A Delsarte–Yudin test of orthogonal simplices with 7 and 9 vertices as a ground state of 1/(r² + 1)² on S¹³

N = 16 classical particles lie on the unit sphere in ℝ¹⁴, and r is the chord between two. The energy E sums 1/(r² + 1)² over all 120 pairs, and E₀ is its minimum. The candidate is the vertices of regular simplices of 7 and 9 points, centred at 0 in mutually orthogonal subspaces.

Bounds are rounded outwards (lower ones down, upper ones up). Unlike other decimals, differences from a bound (also as percentages) use its printed value.

The simplices contain 21 pairs with inner product −1/6 and 36 pairs with inner product −1/8, and the other 63 pairs are orthogonal.

With t = x·y = 1 − r²/2, a pair has f(t) = 1/(3 − 2t)². The zonal polynomials of S¹³ are P₁ = t, P₂ = (14t² − 1)/13, P₃ = (16t³ − 3t)/13, P₄ = (96t⁴ − 32t² + 1)/65, P₅ = (24t⁵ − 12t³ + t)/13, … Decimals are calculated from unrounded values, and then rounded.
t | partners n (mean) | f | P₂ | P₃ | P₄ | P₅
−1/6 | 21/8 | 9/100 | −11/234 | 23/702 | 1/351 | −37/4212
−1/8 | 9/2 | 16/169 | −25/416 | 11/416 | 67/8320 | −419/53248
0 | 63/8 | 1/9 | −1/13 | 0 | 1/65 | 0
So E/N = ½ Σ n f = 207841/270400. The candidate's structure factors S_k = 1 + Σ n P_k are S₁ = 0, S₂ = 1/2496, S₃ = 9023/7488, S₄ = 174451/149760, S₅ = 0.94153, so it's a 1-design. Any configuration's S_k are sums of squares, and for h = Σ c_k P_k,
2E/N = 16c₀ − h(1) + Σ n (f − h) + Σ_(k≥1) c_k S_k.
A bound needs h ≤ f and c₁, c₂, … ≥ 0.

Interpolating f at its own −1/6, −1/6, −1/8, −1/8, 0, 0 gives Newton coefficients 9/100, 27/250, 2124/21125, 22752/274625, 19328/274625, 46976/823875, and h = 0.12308 + 0.175704 P₁ + 0.169627 P₂ + 0.129706 P₃ + (1601/22815) P₄ + (5872/190125) P₅. It proves E₀/N ≥ 0.6350, and misses the candidate by (c₂S₂ + c₃S₃ + c₄S₄ + c₅S₅)/2 ≈ 0.134.

In an ideal 2-design, the 15 partners would have Σt = −1, Σt² = 1/7. Radau quadrature puts them at −1 and the root of 49t + 3, with weights 0.09, 14.91. The divided differences of f at −1, −3/49, −3/49 are
order 0: 1/25, 2401/23409, 2401/23409
order 1: 39004/585225, 0.131394
order 2: 0.0689682
Newton's products expand as
t + 1 = 1 + P₁
(t + 1)(t + 3/49) = 13/98 + (52/49) P₁ + (13/14) P₂
So h = 0.115797 + 0.139839 P₁ + 0.0640419 P₂. The slack f − h = (9604/89539425)(t + 1)(t + 3/49)²(1347 − 643t)/(3/2 − t)² is nonnegative on [−1, 1). Hence E₀/N ≥ (16c₀ − h(1))/2 ≈ (16 × 0.115797 − 0.31968)/2, and
0.76653 ≤ E₀/N ≤ 0.76865.

These bounds differ by 0.00212, which is 1.4% of the 0.157 saved over random positions. Of the slack, 32.4% comes from t = −1/6, 22.0% from t = −1/8, 45.0% from t = 0 and 0.6% from S₂. The candidate is not a ground state: numerical descent reaches a verified E/N ≤ 0.7686411, which is below the candidate's E/N by 1.7×10⁻⁶, or 0.080% of the gap. So 0.76653 ≤ E₀/N ≤ 0.7686411.

Lower degrees give 0.7639 (degree 1, contacts at −0.067).